Glauber dynamics of the Ising model with mixed couplings in a field on the two-leg ladder

Every site of the two-leg ladder (each site has 2 leg bonds and 1 rung bond) has a spin + or −. A configuration's weight has a factor 3/4 per leg bond with equal spins, 4 per rung bond with equal spins and 2 per +. At rate 1 each site is redrawn given the rest. Bound the generator's least nonzero decay rate Δ, for all large periodic systems whose length is a multiple of 6 cells.

All bounds and ranges are rounded outwards (lower limits down, upper ones up). The percentage width comes from the printed bounds.

Dobrushin's bound. A one-site difference between two coupled copies heals at rate 1. It spreads to a neighbour no faster than its influence, the total variation by which it changes that neighbour's law. So Δ ≥ 1 − Σ influence. Throughout, outside neighbours are treated as independent, even if shared or adjacent, which only adds cases. A site's law, as one neighbour (the partner) changes, with one row for each value of its odds:
other neighbours | odds +:− without the partner | P(+) if the partner is +, − | influence
leg bond:
leg +, rung + | 6:1 | 9/11, 8/9 | 7/99
leg +, rung − | 3:8 | 9/41, 1/3 | 14/123
leg −, rung + | 32:3 | 8/9, 128/137 | 56/1233
leg −, rung − | 2:3 | 1/3, 8/17 | 7/51
rung bond:
leg ++ | 9:8 | 9/11, 9/41 | 270/451
leg +− | 2:1 | 8/9, 1/3 | 5/9
leg −− | 32:9 | 128/137, 8/17 | 1080/2329
Here 1 − (2·7/51 + 1·270/451) gives Δ ≥ 0.126.

Pairs. Minus the generator is a sum H of projectors hₓ = 1 − (conditional average over site x), which commute unless adjacent, so H² ≥ H + Σ{h,h′} over bonds. Also {h,h′} ≥ −c(h + h′), with c the two sites' maximal correlation given the rest. The largest distinct values:
bond | their odds without each other | joint weights | c²
leg | 2:3, 2:3 | [[4,8], [8,9]] | 28²/(12·17·12·17) = 49/2601
rung | 9:8, 9:8 | [[81,18], [18,64]] | 4860²/(99·82·99·82) = 72900/203401
So the largest c on each bond equals the largest influence, and this gains nothing on Dobrushin.

The coefficient of h may depend on the other sites, which h leaves alone. An exact check shows {h,h′} + ah + a′h′ ≥ 0 with these a, listed by the site's odds without its partner, for partner +, −:
leg bond: 6:1 → 0.07, 0.12; 32:3 → 0.05, 0.08; 3:8 → 0.08, 0.13; 2:3 → 0.1, 0.18
rung bond: 9:8 → 0.62, 0.6; 32:9 → 0.59, 0.39; 2:1 → 0.59, 0.53
Over its bonds, a site's a add up to 2·0.07 + 0.62 = 0.76 amid leg ++, rung +; 0.12 + 0.05 + 0.59 = 0.76 amid leg +−, rung +; 2·0.08 + 0.6 = 0.76 amid leg ++, rung −; 0.13 + 0.1 + 0.53 = 0.76 amid leg +−, rung −; 2·0.08 + 0.59 = 0.75 amid leg −−, rung +; 2·0.18 + 0.39 = 0.75 amid leg −−, rung −. The largest possible sum is 0.76, so Δ ≥ 0.24.

Clusters. A semidefinite program shares the products in H² among the bonds and the connected sets of k sites, so that each set's Σb{h,h′} + Σah is ≥ 0 for every boundary. Then Δ ≥ 1 − Σa, summed over the sets that contain a site.
k | shapes | boundary cases | Δ ≥ (each a constant) | Δ ≥ (each a depends on the neighbours) | unknowns in the latter | seconds
2 | 2 | 16 | 0.126 | 0.258 | 14 | 0.03
3 | 2 | 60 | 0.192 | 0.2657 | 55 | 0.1
4 | 5 | 173 | 0.245 | 0.2710 | 125 | 2
5 | 6 | 482 | 0.255 | 0.2720 | 264 | 37
Without the positive products of non-neighbours, k = 5 gives 0.2708.

Upper bound. Δ ≤ ⟨H²⟩/⟨H⟩ for any test function. Take Σεₓuₓ, with u = 1, −1 on +, − and ε changing sign across leg bonds only. With dₓ = hₓuₓ, the ratio is 1 + 2Σ_bonds Re(ε*ε′)⟨dd′⟩/Σ_sites |ε|²⟨d²⟩. Each average lies between its extremes over all boundary conditions of a surrounding patch:
patch | ⟨d²⟩ | ⟨dd′⟩ leg | ⟨dd′⟩ rung | Δ ≤
6 sites (0.01 s) | 0.54 to 0.592 | 0.0334 to 0.0496 | −0.345 to −0.304 | 0.374
10 sites (0.01 s) | 0.551 to 0.562 | 0.0423 to 0.0458 | −0.321 to −0.313 | 0.293
14 sites (0.03 s) | 0.557 to 0.56 | 0.043 to 0.0438 | −0.32 to −0.317 | 0.2804
20 sites (0.7 s) | 0.5583 to 0.5587 | 0.04349 to 0.04352 | −0.3185 to −0.3182 | 0.2748
Per cell, the last is 1 + (−4·0.04349 − 2·0.3182)/(2·0.5587). So 0.2720 ≤ Δ ≤ 0.2748, a width of 1.0% of the upper bound.